Lowest energy at 1 flux quantum per cell in an oblique lattice with plane group p2

A spinless charge in the infinite plane has H = (−i∇ − A)² + V, with

V = −0.1 C₁ + 0.1 C₂
C₁ = cos y
C₂ = cos(x + y)

The coordinates are the phases bᵢ·r of the cell's reciprocal basis, so ∇² = ∂x² + 0.5∂x∂y + 1.5∂y², with energies in units of ħ²b₁²/2m. Reciprocal vectors G = (h, j) have integer entries, and |G|² = h² + 0.5hj + 1.5j². Lengths are in units of 1/b₁. The field B = curl A is uniform, and B times the cell's area is 2π × 1. Bound the bottom E₀ of the spectrum.

Bounds are rounded outwards (lower ones down, upper ones up) unless marked ≈, and the factors exp(−X/2) and √(1 − exp(−X)) below are rounded up. Percentages come from the printed numbers.

The cell's area is 4π²/√1.4375, so B ≈ 0.1908201, and without V the Landau levels are (2n + 1)B. Term by term, V ≥ v = −(0.1×1 + 0.1×1) = −0.2. Hence E₀ ≥ B + v ≥ −0.0092. By the diamagnetic inequality, E₀ is also at least its value with no field, which plane waves put above −0.0051. To mix the two, let K = (−i∇ − A)² ≥ B and write H = 0.8K + (0.2K + V). The bracket is at least the bottom of −0.2∇² + V, which plane waves put above −0.0251. So E₀ ≥ 0.8B − 0.0251 ≥ 0.1275, better than either.

Let P project on the lowest Landau level. It turns a wave exp(iG·r) into exp(−X/2) times a unitary, with X = |G|²/2B. These are the waves of V and V²:

wave | G² | sum of coefficients' sizes ≤ | X | exp(−X/2) ≤
C₁ | 1.5 | 1 | 3.93 | 0.141
C₂ | 3 | 1 | 7.86 | 0.020
C₃ = cos x | 1 | 1 | 2.62 | 0.270
C₄ = cos 2y | 6 | 1 | 15.7 | 0.001
C₅ = cos(x + 2y) | 8 | 1 | 21.0 | 0.001
C₆ = cos(2x + 2y) | 12 | 1 | 31.4 | 0.001

So ‖PVP‖ ≤ 0.1×0.141 + 0.1×0.02 = 0.0161. Each wave leaks out of the level with amplitude √(1 − exp(−X)), so the squared coupling to higher levels is at most (0.1×0.991 + 0.1×1)² ≤ 0.0397. It's also at most ‖PV²P‖, and
V² = 0.01 − 0.01 C₃ + 0.005 C₄ − 0.01 C₅ + 0.005 C₆
makes that at most 0.01 + 0.01×0.27 + 0.005×0.001 + 0.01×0.001 + 0.005×0.001 ≤ 0.0128. The two blocks of H are at least B − 0.0161 ≥ 0.17472 and 3B + v ≥ 0.37246. The 2×2 matrix with that diagonal and squared coupling 0.0128 gives E₀ ≥ 0.1233, which is no improvement. From above, the level's Gaussian state damps each wave by exp(−X). Centred at (1, 0)π, where C₁ ≈ 1.00 and C₂ ≈ −1.00, it gives E₀ ≤ 0.1889.

The unitaries for (1, 0) and (0, 1) commute up to exp(±2πi × 1), so they reduce to plain phases exp(iθ₁) and exp(iθ₂). Now let P keep N levels. At each θ, Ritz's method gives an upper bound. Any E < (2N + 1)B + v is a lower one if no eigenvalue falls below it on subtracting [PV²P − (PVP)²]/[(2N + 1)B + v − E] (Schur). The best state's energy is stationary in θ, so a grid of half-spacing δ misses it by at most ½Σ|V(G)|(|h| + |j|)²δ² ≈ 0.250δ², an allowance that the lower bounds include.

N | (2N + 1)B + v | E₀ ≥ | E₀ ≤ | width/(B − E₀) | allowance for θ | time
1 | 0.37 | 0.1266 | 0.1749 | 236% | 0.00085 | 0.2 s
2 | 0.75 | 0.1576 | 0.1749 | 85% | 9.4×10⁻⁵ | 0.6 s
4 | 1.52 | 0.1681 | 0.1723 | 21% | 9.4×10⁻⁵ | 1.1 s
8 | 3.04 | 0.1700 | 0.1716 | 7.8% | 1.0×10⁻⁵ | 1.1 s
32 | 12.20 | 0.170362 | 0.170373 | 0.054% | 1.0×10⁻⁵ | 2.4 s

So 0.170362 ≤ E₀ ≤ 0.170373, and the lattice lowers the energy by between 0.020447 and 0.020459. The lowest level's upper bound alone finds 78% of the proved 0.020447. At other fields:

flux quanta | B | E₀ | B − E₀
0 | 0 | [−0.0051, −0.0050] | [0.0050, 0.0051]
1 | 0.1908201 | [0.170362, 0.170373] | [0.020447, 0.020459]
2 | 0.38164 | [0.3376, 0.3377] | [0.0439, 0.0441]